A parabolic quantum dot with Dresselhaus coupling in a magnetic field

An electron in the continuum plane has H = ½π² + 4.5r² + 0.75(σ_xπ_x − σ_yπ_y) + ½σ_z, with π = p + 1.25(−y, x) for a field B = 2.5, Pauli matrices σ and ħ = m = e = 1. Enclose E, the second level with J = L_z − σ_z/2 = 3/2.

Bounds, including intermediate ones, are rounded outwards (lower ones down, upper ones up). Relative gaps and percentages come from the printed numbers.

The Fock–Darwin frequencies are Ω = √(9 + 1.5625) = 3.25 and Ω ± B/2 = 4.5 and 2. With n₊ and n₋ circular quanta, L_z = n₊ − n₋ and the energy is 3.25 + 4.5n₊ + 2n₋ + ½σ_z. The coupling raises n₊ while turning ↓ to ↑, with the squared element (0.75·4.5)²(n₊ + 1)/3.25 = (729/208)(n₊ + 1), and raises n₋ while turning ↑ to ↓, with (9/13)(n₋ + 1). The sector is a chain with energies aᵢ and bonds bᵢ from i to i + 1:
i | n₊, n₋, spin | aᵢ | bᵢ²
0 | 1, 0, ↓ | 7.25 | 729/104
1 | 2, 0, ↑ | 12.75 | 9/13
2 | 2, 1, ↓ | 13.75 | 2187/208
3 | 3, 1, ↑ | 19.25 | 18/13
4 | 3, 2, ↓ | 20.25 | 729/52
5 | 4, 2, ↑ | 25.75 | 27/13
6 | 4, 3, ↓ | 26.75 | 3645/208
7 | 5, 3, ↑ | 32.25 | 36/13

Cutting the chain gives upper bounds. For lower bounds, Cauchy–Schwarz trades each bond b of the tail for shifts −w and −b²/w of its two sites. If the tail then stays above ε, there are at most as many levels below ε as negative pivots dᵢ = aᵢ − ε − bᵢ²/dᵢ₊₁.

Keep 3 sites, with w alternating between 1.5 and 0.21 from b₂ on. Site 3 becomes 19.25 − 0.21 − (2187/208)/1.5 ≥ 12.0, and site 4 becomes 20.25 − 1.5 − (18/13)/0.21 ≥ 12.1. Every two sites these rise by 4.2 and 3.2. At ε = 11.9:
  d₂ = 1.85 − 1.5 ≈ 0.350
  d₁ = 0.85 − (9/13)/0.350 ≈ −1.13
  d₀ = −4.65 + (729/104)/1.13 ≈ 1.6
With one negative pivot, E ≥ 11.9. The plain cut at ε = 13.1 has
  d₂ = 0.65
  d₁ = −0.35 − (9/13)/0.650 ≈ −1.415
  d₀ = −5.85 + (729/104)/1.415 ≈ −0.90
With two negative pivots, E ≤ 13.1.

Keep 6 sites, with w alternating between 0.15 and 0.88 from b₅ on. Site 6 becomes 26.75 − 0.88 − (27/13)/0.15 ≥ 12.023846, and site 7 becomes 32.25 − 0.15 − (3645/208)/0.88 ≥ 12.186319. Every two sites these rise by 1.9 and 2.5. At ε = 11.963652:
  d₅ = 13.786348 − 0.15 ≈ 13.63635
  d₄ = 8.286348 − (729/52)/13.63635 ≈ 7.25827
  d₃ = 7.286348 − (18/13)/7.25827 ≈ 7.09558417
  d₂ = 1.786348 − (2187/208)/7.09558417 ≈ 0.30452172
  d₁ = 0.786348 − (9/13)/0.30452172 ≈ −1.4870783
  d₀ = −4.713652 + (729/104)/1.4870783 ≈ 0.000031
With one negative pivot, E ≥ 11.963652. The plain cut at ε = 11.963698 has
  d₅ = 13.786302
  d₄ = 8.286302 − (729/52)/13.786302 ≈ 7.2694063
  d₃ = 7.286302 − (18/13)/7.2694063 ≈ 7.09583041
  d₂ = 1.786302 − (2187/208)/7.09583041 ≈ 0.304527145
  d₁ = 0.786302 − (9/13)/0.304527145 ≈ −1.4870838
  d₀ = −4.713698 + (729/104)/1.4870838 ≈ −0.000033
With two negative pivots, E ≤ 11.963698.

In exact arithmetic, with gaps relative to the oscillator energy 3.25:
sites | first w | lower | upper | relative gap | seconds
2 | 1.8 | 11.5 | 13.9 | 0.74 | 0.03
3 | 1.5 | 11.9 | 13.1 | 0.37 | 0.04
4 | 0.2 | 11.962 | 11.992 | 0.0092 | 0.04
5 | 1.1 | 11.9633 | 11.9673 | 0.0012 | 0.04
6 | 0.15 | 11.963652 | 11.963698 | 1.4e-5 | 0.04
8 | 0.14 | 11.963653160 | 11.963653180 | 6.2e-9 | 0.04

The eigenstate's weights on sites 0 to 5 are about 0.03038, 0.09630, 0.71893, 0.15014, 0.00395 and 3.0e-4 (uncertified). They give ⟨σ_z⟩ ≈ −0.507. Second-order perturbation theory from site 1 gives 12.75 + (729/104)/5.5 − (9/13)/1 ≈ 13.332, which is above the best upper bound by 42% of 3.25.

The lowest level at six values of J:
J | without the coupling | lower | upper
3/2 | 7.25 | 6.16819 | 6.16820
1/2 | 2.75 | 2.16390 | 2.16391
−1/2 | 3.75 | 3.12937 | 3.12938
−3/2 | 5.75 | 4.80189 | 4.80190
−5/2 | 7.75 | 6.54727 | 6.54728
−7/2 | 9.75 | 8.33126 | 8.33127
Of these, J = 1/2 is the lowest. Any other J has n₊ ≥ 2 or n₋ ≥ 4, so its quanta carry at least 8. Completing squares with a share 0.3 of that energy absorbs the coupling, and leaves at least 3.25 + 0.7·8 + min(−0.5 − (81/104)/0.3, 0.5 − (9/26)/0.3) ≥ 5.753, so J = 1/2 is the ground state.